Moment hierarchy for the spin-1/2 Heisenberg model on a bond-depleted simple cubic lattice, J = (0.3, 0.3, 0.8, 1)

Spins 1/2 sit on an infinite simple cubic lattice with 1/6 of its bonds removed. Its 3D cell has eight sites (A1 to A4, B1 to B4), and B1(1,0,0) is B1 shifted by (1,0,0) cells. Each cell's 20 bonds form four symmetry classes:
class 1, J₁ = 0.3: B1–B1(1,0,0), B2–B2(1,0,0), B3–B3(1,0,0), B4–B4(1,0,0) (making chains)
class 2, J₂ = 0.3: A1–A1(1,0,0), A2–A2(1,0,0), A3–A3(1,0,0), A4–A4(1,0,0) (making chains)
class 3, J₃ = 0.8: A1–A2, A1–A4(0,0,1), A2–A3(0,−1,0), A3–A4(0,1,1) (making squares)
class 4, J₄ = 1: A1–B1, A1–B2, A2–B3, A2–B4, A3–B1, A3–B2, A4–B3, A4–B4 (making squares)
H = Σ J Sᵢ·Sⱼ counts each bond once, with ħ = 1. Bound the ground-state energy per site, e.

Bounds and proved ranges are rounded outwards (lower ends down, upper ends up), and a tiny safety margin can shift even round values. Gaps and percentages come from the printed numbers.

Let c₁, c₂, c₃, c₄ be the means of ⟨S·S⟩ over each class. Then e = 0.15 c₁ + 0.15 c₂ + 0.4 c₃ + c₄. Squares give a first bound. Their four-spin terms cancel by S×S = iS, and an unbonded pair is given its extreme S·S.
Let S be A1's spin, and L₂ the sum over A1(1,0,0), A1(−1,0,0), L₃ the sum over A2, A4(0,0,1) and L₄ the sum over B1, B2. For U = −2.45 S − 0.08 L₂ − 0.24 L₃ − 0.5 L₄ + iS×(0.17 L₂ + 0.47 L₃ + L₄) and V = 1.23 + S·(0.17 L₂ + 0.47 L₃ + L₄),
  0 ≤ U†·U + V² = 6.014775 + 1.5871 S·L₂ + 4.1887 S·L₃ + 7.81 S·L₄ + 0.028075 L₂² + 0.15825 L₂·L₃ + 0.335 L₂·L₄ + 0.223275 L₃² + 0.945 L₃·L₄ + L₄².
On average S·L₂ = 2c₂, S·L₃ = 2c₃, S·L₄ = 2c₄, L₂² ≤ 2, L₂·L₃ ≤ 1, L₂·L₄ ≤ 1, L₃² ≤ 2, L₃·L₄ ≤ 1 and L₄² ≤ 2, so 3.1742 c₂ + 8.3774 c₃ + 15.62 c₄ ≥ −9.955725.
Let S be B1's spin, and L₁ the sum over B1(1,0,0), B1(−1,0,0) and L₄ the sum over A1, A3. For U = −2.39 S − 0.26 L₁ − 0.5 L₄ + iS×(0.52 L₁ + L₄) and V = 1.19 + S·(0.52 L₁ + L₄),
  0 ≤ U†·U + V² = 5.700175 + 4.4252 S·L₁ + 7.55 S·L₄ + 0.2704 L₁² + 1.04 L₁·L₄ + L₄².
On average S·L₁ = 2c₁, S·L₄ = 2c₄, L₁² ≤ 2, L₁·L₄ ≤ 1 and L₄² ≤ 2, so 8.8504 c₁ + 15.1 c₄ ≥ −9.280975.
Multiplying by 0.04764 and 0.01695 and adding gives e ≥ −0.63161 + R, with the remainder R = −0.00002 c₁ − 0.00122 c₂ + 0.00091 c₃ − 0.00009 c₄ (rounded away from zero). Since c₁ ≤ 1/4, c₂ ≤ 1/4, c₃ ≥ −3/4 and c₄ ≤ 1/4, R ≥ −0.00102. So e ≥ −0.6327.

Any state bounds e from above. These repeat a unit along the given cell vectors, perhaps with commuting or disjoint gates on top, so that interval arithmetic can evaluate them on the infinite lattice.
optimized unit | repeated by | e ≤
16 unentangled spins | (2,0,0) (0,1,0) (0,0,1) | −0.425 + 10⁻⁶
16 spins with 40 commuting gates exp(−iθSᶻSᶻ), one a bond, in local axes | (2,0,0) (0,1,0) (0,0,1) | −0.5404
one 16-site cluster | (2,0,0) (0,1,0) (0,0,1) | −0.5411
one 16-site cluster joined by two 4-site and four 2-site gates | (2,0,0) (0,1,0) (0,0,1) | −0.5559

The matrix ⟨P†Q⟩ over any list of operators is positive semidefinite in every state. A ground state averaged over symmetries keeps its energy, so entries can be equated under translations and 16 point operations, and many vanish or coincide by spin symmetries and time reversal. Optimizing over the remaining entries, or moments, is a semidefinite program, whose dual certificate is verified in interval arithmetic. Lists are centred on A1 and B1, with 1 included, and reach is the sum of an operator's sites' distances from the centre, in bonds. For example, with A1, A1(1,0,0), A2 as sites 0 to 2, the matrix's real part, summed over components, includes
P \ Q | S₀ | S₁ | S₂ | iS₀×S₁ | iS₀×S₂
S₀ | 3/4 | c₂ | c₃ | −c₂ | −c₃
S₁ | c₂ | 3/4 | ⟨S₁·S₂⟩ | c₂ | 0
S₂ | c₃ | ⟨S₁·S₂⟩ | 3/4 | 0 | c₃
iS₀×S₁ | −c₂ | c₂ | 0 | 3/8 − (1/2)c₂ | (1/2)⟨S₁·S₂⟩
iS₀×S₂ | −c₃ | 0 | c₃ | (1/2)⟨S₁·S₂⟩ | 3/8 − (1/2)c₃

rung | operators added (how many at each centre) | moments | e ≥ | relative gap to −0.5559 | uncertified c₁, c₂, c₃, c₄ | seconds
1 | Sᵢ to reach 1 (7+5) | 13 | −1.2751 | 129% | −0.750, −0.750, −0.750, −0.750 | <0.1
2 | Sᵢ to reach 3 (51+42) | 118 | −1.2751 | 129% | −0.750, −0.750, −0.750, −0.750 | <0.1
3 | Sᵢ·Sⱼ on bonds to reach 3 (32+20) | 210 | −0.8294 | 49% | −0.462, −0.410, −0.464, −0.513 | 0.1
4 | Sᵢ×Sⱼ on bonds to reach 3 (32+20) | 386 | −0.5930 | 6.7% | −0.251, −0.194, −0.277, −0.415 | 0.2
5 | rank-2 SᵢSⱼ on bonds to reach 3 (32+20) | 386 | −0.5930 | 6.7% | −0.251, −0.194, −0.277, −0.415 | 0.2
6 | products of spins two steps apart to reach 2 (93+51) | 1031 | −0.5840 | 5.1% | −0.242, −0.180, −0.261, −0.416 | 1
7 | three-spin products to reach 2 (60+24) | 1210 | −0.5835 | 5.0% | −0.241, −0.182, −0.259, −0.416 | 2
8 | Sᵢ to reach 4 (95+86); Sᵢ·Sⱼ on bonds to reach 5 (86+64); Sᵢ×Sⱼ on bonds to reach 5 (86+64); rank-2 SᵢSⱼ on bonds to reach 5 (86+64); three-spin products to reach 3 (164+88) | 4435 | −0.5773 | 3.8% | −0.234, −0.181, −0.254, −0.413 | 32
Rank 2 is the symmetric traceless part of the tensor product, and pairs two steps apart get all three products. Three-spin products live on connected triples, as Sᵢ(Sⱼ·Sₖ) and Sᵢ·(Sⱼ×Sₖ). The levels of a two-arm star require 2c₄ ≥ −1, but rungs 1, 2 and 3 have −1.500, −1.500 and −1.026. Rung 4 has −0.830.

Starting from rung 7's −0.5835, each group of operators is either dropped or extended by one shell, and the extensions' gains were used to choose rung 8:
operators | e ≥ if dropped | next reach (how many) | moments | e ≥ if extended
Sᵢ | −0.5965 | 4 (95+86) | 2091 | −0.5813
Sᵢ·Sⱼ on bonds | −0.5837 | 5 (86+64) | 1739 | −0.5834
Sᵢ×Sⱼ on bonds | −0.5922 | 5 (86+64) | 2253 | −0.5808
rank-2 SᵢSⱼ on bonds | −0.5835 | 5 (86+64) | 2782 | −0.5835
products of spins two steps apart | −0.5890 | not run | – | –
three-spin products | −0.5840 | 3 (164+88) | 1715 | −0.5820
Dropping Sᵢ costs most, 0.013 or 47% of that rung's gap. Of the extensions that were run, that of Sᵢ×Sⱼ on bonds gains most, 0.0027 or 9.8% of that rung's gap. Adding Sᵢ·Sⱼ on bonds gained 0.4457 at first, but only 0.0002 of that is lost by dropping them now.

Rung 8 raises the −0.6327 worked out above to −0.5773, with a separate certificate that isn't printed. So −0.5773 ≤ e ≤ −0.5559, which is 0.1309 to 0.1523 below the unentangled state's −0.425. Quantum Monte Carlo on 1280 sites at temperature 1/40 gives an uncertified −0.5620 ± 0.0001, 71% of the way from the lower bound to the upper. Minimizing and maximizing a mean under rung 7 and e ≤ −0.5559 bounds it too.
symmetry-averaged mean | rung 8, uncertified | best trial state | proved range
c₁ | −0.234 | −0.214 | −0.367 to −0.041
c₂ | −0.181 | −0.167 | −0.313 to −0.010
c₃ | −0.254 | −0.242 | not run
c₄ | −0.413 | −0.402 | −0.480 to −0.325
S·S on A1–A3 (2 steps) | 0.233 | not run | ≥ 0.107
S·S on A1–B3 (2 steps) | 0.176 | not run | 0.034 to 0.243
S·S on A1–A3(1,0,0) (3 steps) | −0.159 | not run | −0.309 to 0.045
S·S on A1–B3(1,0,0) (3 steps) | −0.160 | not run | not run
S·S on A1–B4(0,1,0) (4 steps) | 0.162 | not run | not run

At other values of the spin S, rung 7 and a state with commuting gates, its repeating unit and angles chosen afresh for each row, give these bounds, beside the rung's uncertified means, all divided by S²:
S | e/S² ≥ | e/S² ≤ | relative gap | c₁ | c₂ | c₃ | c₄ | S·S on A1–A3
1 | −1.9893 | −1.9140 | 3.9% | −1.02 | −0.90 | −1.06 | −1.28 | 0.96
3/2 | −1.8867 | −1.8393 | 2.6% | −1.02 | −0.94 | −1.04 | −1.18 | 0.97
2 | −1.8378 | −1.8032 | 1.9% | −1.02 | −0.96 | −1.03 | −1.13 | 0.98
5/2 | −1.8092 | −1.7820 | 1.5% | −1.01 | −0.97 | −1.03 | −1.10 | 0.98
3 | −1.7904 | −1.7680 | 1.3% | −1.01 | −0.97 | −1.02 | −1.08 | 0.99